Boundary terms in a cluster bound for the Hubbard model with exchange on the chain at n = 1

Spin-½ electrons move on an infinite one-dimensional lattice. The bonds are j–(j+1). Each site has two bonds.

  H = Σ_bonds [−t T_ij + J S_i·S_j] + Σ_sites (U/2) q_i²,

with T_ij = Σ_σ (c†_iσ c_jσ + h.c.), q_i = n_i − 1 and S_i the spin at i. Here t = 1, J = 0.4 and U = 6. There is n = 1 electron per site, and e is the ground-state energy per site.

Take 6 consecutive sites, numbered 1 to 6. Which equalities between the means of equivalent operators raise its lower bound on e most, starting from equal weights?

Bounds are rounded outwards (lower ones down, upper ones up). Gaps and percentages come from the printed numbers.

Averaging a ground state over the lattice's symmetries keeps its energy and gives equivalent terms equal means. So if a cluster operator h has the same total coefficient, for each type of term, as one cell of H, then e = ⟨h⟩, which is at least the lowest level λ of h over all sectors of particle number and Sᶻ. Particle–hole symmetry makes a chemical potential unnecessary. A cluster's means refer to the lowest state of h, or to a mixture if there are several. The cluster has the bonds 12 23 34 45 56. Equal weights give
  h = −0.2(T_12 + T_23 + T_34 + T_45 + T_56) + 0.5(q_1² + q_2² + q_3² + q_4² + q_5² + q_6²) + 0.08(S_1·S_2 + S_2·S_3 + S_3·S_4 + S_4·S_5 + S_5·S_6),
and e ≥ −0.6908. The largest sector has 400 states. Some of the means that should agree are (uncertified)
  q_1² 0.096, q_2² 0.134, q_3² 0.131;
  T_12 1.103, T_23 0.594, T_34 1.029;
  S_1·S_2 −0.584, S_2·S_3 −0.208, S_3·S_4 −0.517.

Upper bounds come from trial states. Uncorrelated sites, filled at random so as to minimize just the on-site terms, have energy 0. A Hartree–Fock state in a doubled cell (local spins up to 0.45, hardly any net spin) gives e ≤ −0.4186. Matrix-product states of bond dimension 16 and 40 give e ≤ −0.5701 and −0.5707. A gap is the distance from a lower bound to −0.5707, relative to the energy 0.5707 gained over the uncorrelated sites.

If operators F and G are equivalent in the lattice, a multiple of F − G may be added to h, and the best one forces ⟨F⟩ = ⟨G⟩. Below, operators are averaged over the permutations generated by (1 6)(2 5)(3 4). We write Y_ij = Σ_σ (c†_iσ c_jσ + h.c.)(n_i,−σ − n_j,−σ)² and S_ij = ½ c†_i σ c_j + h.c. (σ being the Pauli matrices). For the five types of operator whose means disagree most, among simple ones on up to three orbitals, imposing just the most violated relation gives
  Y_12 − Y_23, with mean 0.556: e ≥ −0.6699;
  T_12 − T_23, with mean 0.509: e ≥ −0.6719;
  S_2·S_3 − S_1·S_2, with mean 0.376: e ≥ −0.6612;
  T_25 − T_14, with mean 0.148: e ≥ −0.6883;
  S_2·S_5 − S_1·S_4, with mean 0.142: e ≥ −0.6805.
Each step below makes such trials and keeps the best, reoptimizing all coefficients.
step | F | G | ⟨F⟩, ⟨G⟩ before | both after | lower bound | its rise as a share of the starting gap
1 | S_2·S_3 | S_1·S_2 | −0.208, −0.584 | −0.412 | −0.6612 | 25%
2 | q_2² T_56 | q_1² T_45 | 0.126, 0.063 | 0.067 | −0.6500 | 9.3%
3 | S_3·S_4 | S_1·S_2 | −0.323, −0.417 | −0.394 | −0.6415 | 7.1%
4 | q_2² | q_1² | 0.127, 0.076 | 0.116 | −0.6164 | 21%
5 | Y_12 | Y_23 | 0.846, 0.614 | 0.712 | −0.6054 | 9.2%
6 | q_3² T_12 | q_2² T_34 | 0.116, 0.082 | 0.090 | −0.5998 | 4.7%
7 | Y_23 | Y_34 | 0.720, 0.670 | 0.707 | −0.5994 | 0.3%
8 | S_2·S_35 | S_1·S_24 | 0.114, 0.100 | 0.108 | −0.5992 | 0.2%
9 | T_25 | T_14 | −0.187, −0.210 | −0.199 | −0.5991 | 0.1%

At step 4 the largest mismatch, 0.080 between Y_12 and Y_34, would have gained 0.0008, against 0.0251 for the one kept. Steps 2, 5, 6, 7, 8 and 9 bring in operators that h did not contain. Rounded to three decimals, the final certificate adds to h
  0.049(S_2·S_3 − S_1·S_2) + 0.015(q_2² T_56 − q_1² T_45) + 0.114(S_3·S_4 − S_1·S_2) + 0.955(q_2² − q_1²) + 0.106(Y_12 − Y_23) + 0.337(q_3² T_12 − q_2² T_34) + 0.015(Y_23 − Y_34) + 0.028(S_2·S_35 − S_1·S_24) + 0.009(T_25 − T_14).
With 0, 1, 2, … electrons the lowest levels are about 3.00, 1.79, 0.72, −0.02, −0.563, −0.576, −0.599, −0.576, −0.563, −0.02, 0.72, 1.79, 3.00. The proved minimum gives e ≥ −0.5991.

Optimizing the weights of H's terms imposes 6 relations and gives −0.5989. Whole families, with P_ij = c†_i↑ c†_i↓ c_j↓ c_j↑ + h.c., X_ij = Σ_σ (c†_iσ c_jσ + h.c.)(n_i,−σ − ½) and R_kij = c†_k↑ c†_k↓ (c_i↓ c_j↑ + c_j↓ c_i↑) + h.c., add to that:
family | more relations | lower bound | share of that gap closed
+ Y_ij | 3 | −0.5986 | 1.1%
+ q_k² S_i·S_j | 14 | −0.5986 | 1.1%
+ P_ij | 4 | −0.5987 | 0.7%
+ q_i² q_j² | 4 | −0.5987 | 0.7%
+ S_k·S_ij | 5 | −0.5987 | 0.7%
+ q_i q_j | 4 | −0.5988 | 0.4%
+ S_i·S_j | 2 | −0.5988 | 0.4%
+ q_k² T_ij | 9 | −0.5988 | 0.4%
+ the families on up to two orbitals together | 22 | −0.5986 | 1.1%
+ the families on up to three orbitals together | 60 | −0.5986 | 1.1%
The single families' largest mismatches at the optimized weights are Y_12 0.714 against Y_34 0.705; q_2² S_1·S_3 −0.004 against q_3² S_2·S_4 −0.005; P_12 0.052 against P_34 0.051; q_1² q_2² 0.056 against q_3² q_4² 0.055; S_3·S_26 0.097 against S_2·S_15 0.091; q_3 q_4 −0.051 against q_1 q_2 −0.052; S_1·S_4 −0.188 against S_2·S_5 −0.190; q_2² T_34 0.089 against q_3² T_12 0.087.
The families R_kij, q_k T_ij, X_ij and T_ij, with 15 relations in all, gain next to nothing alone and have no row. The last row took 0.4 s from a warm start, and the nine chosen relations reach 99.5% of its gain over their starting point.

The gap 0.0279 of the best bound splits among the terms of H by the difference of their uncertified means:
term | coefficient per site | mean in the bound | in the best trial state | part of the gap
q_i² | 3 | 0.1116 | 0.1032 | −0.025
T_ij | −1 | 0.7742 | 0.7279 | 0.046
S_i·S_j | 0.4 | −0.3979 | −0.3810 | 0.007

Result: −0.5986 ≤ e ≤ −0.5707, a gap of 4.9%. The lower bound comes from adding the family Y_ij, by a separate certificate that is not shown. The best mean-field energy found, −0.4186, is too high by 0.1521 to 0.1800.